Moment hierarchy for the spin-1 Heisenberg model on the stacked checkerboard lattice, J = (0.2, −0.8, 1)

Spins 1 sit on the infinite stacked checkerboard lattice (identical layers directly above each other). Its 3D cell has two sites (A1, A2), and A2(1,0,0) is A2 shifted by (1,0,0) cells. Each cell's eight bonds form three symmetry classes:
class 1, J₁ = 0.2: A1–A2, A1–A2(1,0,0), A1–A2(0,1,0), A1–A2(1,1,0) (in a layer, making sheets)
class 2, J₂ = −0.8: A1–A1(0,1,0), A2–A2(1,0,0) (in a layer, making chains)
class 3, J₃ = 1: A1–A1(0,0,1), A2–A2(0,0,1) (between layers, making chains)
H = Σ J Sᵢ·Sⱼ counts each bond once, with ħ = 1. Bound the ground-state energy per site, e.

Bounds and proved ranges are rounded outwards (lower ends down, upper ends up), and a tiny safety margin can shift even round values. Gaps and percentages come from the printed numbers.

Let c₁, c₂, c₃ be the means of ⟨S·S⟩ over each class. Then e = 0.4 c₁ − 0.8 c₂ + c₃. Adding angular momenta shows −c₂ ≥ −1 on a bond, 2c₃ ≥ −3 on a two-arm star (A1, A1(0,0,1), A1(0,0,−1)) and c₁ + 2c₃ ≥ −4 on a three-arm star (A1, A2, A1(0,0,1), A1(0,0,−1)). Multiplying by 0.8, 0.1 and 0.4 and summing gives e ≥ −2.7000.

Any state bounds e from above. These repeat a unit along the given cell vectors, perhaps with commuting or disjoint gates on top, so that interval arithmetic can evaluate them on the infinite lattice.
optimized unit | repeated by | e ≤
four unentangled spins | (1,0,0) (0,1,0) (0,0,2) | −2.2 + 10⁻⁶
four spins with 16 commuting gates exp(−iθSᶻSᶻ), one a bond, in local axes | (1,0,0) (0,1,0) (0,0,2) | −2.3352
four 6-site clusters | (2,0,−2) (1,0,2) (0,2,0) | −2.3075
two 8-site clusters joined by four 3-site gates | (1,1,0) (1,−1,2) (1,−1,−2) | −2.3345

The matrix ⟨P†Q⟩ over any list of operators is positive semidefinite in every state. A ground state averaged over symmetries keeps its energy, so entries can be equated under translations and 16 point operations, and many vanish or coincide by spin symmetries and time reversal. Optimizing over the remaining entries, or moments, is a semidefinite program, whose dual certificate is verified in interval arithmetic. The list is centred on A1, with 1 included, and reach is the sum of an operator's sites' distances from the centre, in bonds. For example, with A1, A2, A1(0,1,0) as sites 0 to 2, the matrix's real part, summed over components, includes
P \ Q | S₀ | S₁ | S₂ | iS₀×S₁ | iS₀×S₂
S₀ | 2 | c₁ | c₂ | −c₁ | −c₂
S₁ | c₁ | 2 | ⟨S₁·S₂⟩ | c₁ | 0
S₂ | c₂ | ⟨S₁·S₂⟩ | 2 | 0 | c₂
iS₀×S₁ | −c₁ | c₁ | 0 | 4 − c₁ − ⟨(S₀·S₁)²⟩ | 2⟨S₁·S₂⟩ − Re⟨(S₀·S₁)(S₀·S₂)⟩
iS₀×S₂ | −c₂ | 0 | c₂ | 2⟨S₁·S₂⟩ − Re⟨(S₀·S₁)(S₀·S₂)⟩ | 4 − c₂ − ⟨(S₀·S₂)²⟩

rung | operators added (how many) | moments | e ≥ | relative gap to −2.3352 | uncertified c₁, c₂, c₃ | seconds
1 | Sᵢ to reach 1 (9) | 10 | −4.4001 | 88% | −2.00, 2.00, −2.00 | <0.1
2 | Sᵢ to reach 2 (39) | 43 | −4.4001 | 88% | −2.00, 2.00, −2.00 | <0.1
3 | Sᵢ·Sⱼ on bonds to reach 2 (14) | 68 | −4.4001 | 88% | −2.00, 2.00, −2.00 | <0.1
4 | Sᵢ×Sⱼ on bonds to reach 3 (58) | 315 | −2.4347 | 4.3% | −0.99, 0.96, −1.27 | 0.1
5 | rank-2 SᵢSⱼ on bonds to reach 2 (14) | 315 | −2.4347 | 4.3% | −0.99, 0.96, −1.27 | 0.1
6 | products of spins two steps apart to reach 2 (156) | 1080 | −2.4005 | 2.8% | −0.97, 0.95, −1.25 | 0.9
7 | three-spin products to reach 2 (112) | 1261 | −2.3968 | 2.6% | −0.98, 0.95, −1.25 | 2
8 | Sᵢ to reach 4 (235); Sᵢ·Sⱼ on bonds to reach 4 (92); Sᵢ×Sⱼ on bonds to reach 4 (92); rank-2 SᵢSⱼ on bonds to reach 4 (92) | 4159 | −2.3762 | 1.8% | −0.97, 0.94, −1.23 | 27
Rank 2 is the symmetric traceless part of the tensor product, and pairs two steps apart get all three products. Three-spin products live on connected triples, as Sᵢ(Sⱼ·Sₖ) and Sᵢ·(Sⱼ×Sₖ). The levels of a bond require −c₂ ≥ −1, but rungs 1, 2 and 3 have −2.00, −2.00 and −2.00. Rung 4 has −0.96.

Starting from rung 7's −2.3968, each group of operators is either dropped or extended by one shell, and the extensions' gains were used to choose rung 8:
operators | e ≥ if dropped | next reach (how many) | moments | e ≥ if extended
Sᵢ | −2.4300 | 3 (109) | 1903 | −2.3827
Sᵢ·Sⱼ on bonds | −2.3999 | 3 (58) | 1491 | −2.3964
Sᵢ×Sⱼ on bonds | −2.4358 | 4 (92) | 1692 | −2.3962
rank-2 SᵢSⱼ on bonds | −2.3968 | 3 (58) | 1491 | −2.3968
products of spins two steps apart | −2.4133 | 3 (360) | 2629 | −2.3954
three-spin products | −2.4005 | not run | – | –
Dropping Sᵢ×Sⱼ on bonds costs most, 0.039 or 63% of that rung's gap. Of the extensions that were run, that of Sᵢ gains most, 0.0141 or 23% of that rung's gap.

Rung 8 raises the −2.7000 worked out above to −2.3762, with a separate certificate that isn't printed. So −2.3762 ≤ e ≤ −2.3352, which is 0.1352 to 0.1762 below the unentangled state's −2.2. Quantum Monte Carlo on 1280 sites at temperature 1/20 gives an uncertified −2.3587 ± 0.0006, 43% of the way from the lower bound to the upper. Minimizing and maximizing a mean under rung 7 and e ≤ −2.3352 bounds it too.
symmetry-averaged mean | rung 8, uncertified | best trial state | proved range
c₁ | −0.973 | −0.988 | −1.111 to −0.708
c₂ | 0.942 | 0.937 | ≥ 0.817
c₃ | −1.234 | −1.190 | −1.345 to −1.108
S·S on A1–A1(1,0,0) (2 steps) | 0.900 | not run | ≥ 0.421
S·S on A1–A2(0,0,1) (2 steps) | 0.922 | not run | 0.684 to 0.995
S·S on A1–A1(1,0,1) (3 steps) | −0.911 | not run | −1.151 to −0.376
S·S on A1–A1(1,1,1) (3 steps) | −0.908 | not run | not run
S·S on A1–A1(1,0,2) (4 steps) | 0.912 | not run | not run

At other values of J₂, rung 7 and a state with commuting gates, its repeating unit and angles chosen afresh for each row, give these bounds, beside the rung's uncertified means:
J₂ | e ≥ | e ≤ | relative gap | c₁ | c₂ | c₃ | S·S on A1–A1(1,0,0)
−1.4 | −2.9732 | −2.9057 | 2.3% | −0.99 | 0.97 | −1.22 | 0.92
−1.2 | −2.7795 | −2.7140 | 2.4% | −0.99 | 0.97 | −1.23 | 0.91
−1 | −2.5873 | −2.5237 | 2.5% | −0.98 | 0.96 | −1.24 | 0.90
−0.6 | −2.2090 | −2.1490 | 2.8% | −0.97 | 0.93 | −1.26 | 0.88
−0.4 | −2.0250 | −1.9658 | 3.0% | −0.95 | 0.91 | −1.28 | 0.87
0 | −1.6840 | −1.6131 | 4.4% | −0.86 | 0.75 | −1.34 | 0.78